7 particles with the inverse-cube repulsion 1/r³ in a periodic 2D cell

7 identical classical particles lie in a periodic cell of area 7, which is a 1 : √3 rectangle. They and their images interact by v(r) = 1/r³. Enclose e₀, the least value of the energy per particle e.

Bounds, including those on the frustration, are rounded outwards (lower ones down, upper ones up). Gaps come from the printed bounds.

The edges are 2.01, 3.482, and the wave exp(2πik·x) with indices (n₁ n₂) has k² = q/12.124, where q = 3n₁² + n₂². Take Ewald's split v = s + w with s = ∫ exp(−τr²) τ^(1/2) dτ/Γ(3/2) over τ > π, and let a hat denote the Fourier transform. Then e = b + ½ Σ s(r) + ½ Σ m ŵ(k). The first sum is over a particle's partners and images, averaged over particles, and the second over k ≠ 0, with m = |Σ exp(2πik·x)|²/49. The constant is b = [ŵ(0) − w(0)]/2 = 4.1888. Both sums are nonnegative, so e₀ ≥ 4.188.

A Bravais lattice fits if its reciprocal basis has integer indices with determinant ±7. The best found are:
basis | q | first three r (partners) | ½ Σ s | ½ Σ m ŵ | e, at most
(1 3) (2 −1) | 12, 13 | 0.995 (2), 1.035 (2), 1.252 (2) | 0.186 | 0.119 | 4.494
(1 2) (2 −3) | 7, 21 | 0.76 (2), 1.316 (2), 1.52 (6) | 0.702 | 0.350 | 5.241
(1 1) (2 −5) | 4, 37 | 0.574 (2), 1.149 (2), 1.723 (2) | 2.97 | 1.08 | 8.24
(1 0) (0 7) | 3, 49 | 0.497 (2), 0.995 (2), 1.492 (2) | 5.55 | 1.67 | 11.41
None of 304 numerical descents beats the first.

Following Delsarte and Yudin, move a function g(x) = Σ g_k cos(2πk·x)/7 from the first sum to the second. Both stay nonnegative if g lies below s summed over images and g_k ≥ −ŵ(k), and the bound rises by [g₀ − g(0)]/2. Linear programs find g, and Taylor bounds on boxes prove the inequality. Gaps are relative to the 0.305 between b and the upper bound. Unused waves have g_k = 0, so their ½ Σ m ŵ is dropped, which is listed for the best trial on the same scale. The relaxed (dual) optimum can give an unused wave an impossible m ≤ −0.002, and the first with k² < 5.5 is named.
q up to | waves | lower bound | gap | dropped | violated | seconds
4 | 10 | 4.310 | 60% | 39% | m(1 2) = −0.20 | 0.2
7 | 14 | 4.348 | 48% | 39% | m(0 3) = −0.089 | 0.2
13 | 26 | 4.417 | 25% | 2.5% | m(2 3) = −0.39 | 0.2
27 | 44 | 4.473 | 6.9% | under 0.1% | m(2 4) = −0.25 | 0.2
39 | 74 | 4.475 | 6.2% | under 0.1% | m(4 3) = −0.22 | 0.5
61 | 110 | 4.475 | 6.2% | under 0.1% | m(3 6) = −0.038 | 0.5
So 4.475 ≤ e₀ ≤ 4.494.

Some waves of the best certificate, with m averaged over those related by symmetry (uncertified; 0 means zero within the solvers' tolerance):
indices | number | q | k | ŵ | ŵ + g_k | m, relaxed | m, trial
(0 1) | 2 | 1 | 0.287 | 4.35 | 4.91 | 0 | 0
(1 0) | 2 | 3 | 0.497 | 1.60 | 1.84 | 0 | 0
(0 2) | 2 | 4 | 0.574 | 1.06 | 1.13 | 0 | 0
(1 1) | 4 | 4 | 0.574 | 1.06 | 1.14 | 0 | 0
(1 2) | 4 | 7 | 0.760 | 0.344 | 0.250 | 0 | 0
(0 3) | 2 | 9 | 0.862 | 0.173 | 0.0386 | 0 | 0
(1 3) | 4 | 12 | 0.995 | 0.0644 | 0 | 0.40 | 0.50
(2 0) | 2 | 12 | 0.995 | 0.0644 | 0 | 0.37 | 0
(2 1) | 4 | 13 | 1.035 | 0.0468 | 0 | 0.12 | 0.50
(0 4) | 2 | 16 | 1.149 | 0.0183 | 0 | 0.44 | 0
(2 2) | 4 | 16 | 1.149 | 0.0183 | 0 | 0.42 | 0
(1 4) | 4 | 19 | 1.252 | 0.00733 | 0 | 0.21 | 0.50
(2 3) | 4 | 21 | 1.316 | 0.00403 | 0.0013 | 0 | 0
Over all waves, and from unrounded values, the trial's ½ Σ (ŵ + g_k) m is 1% of the gap, and its pairs' s − g is the rest.

The infinite triangular crystal has e = 4.4464. This cell provably frustrates it, by between 0.028 and 0.048 per particle.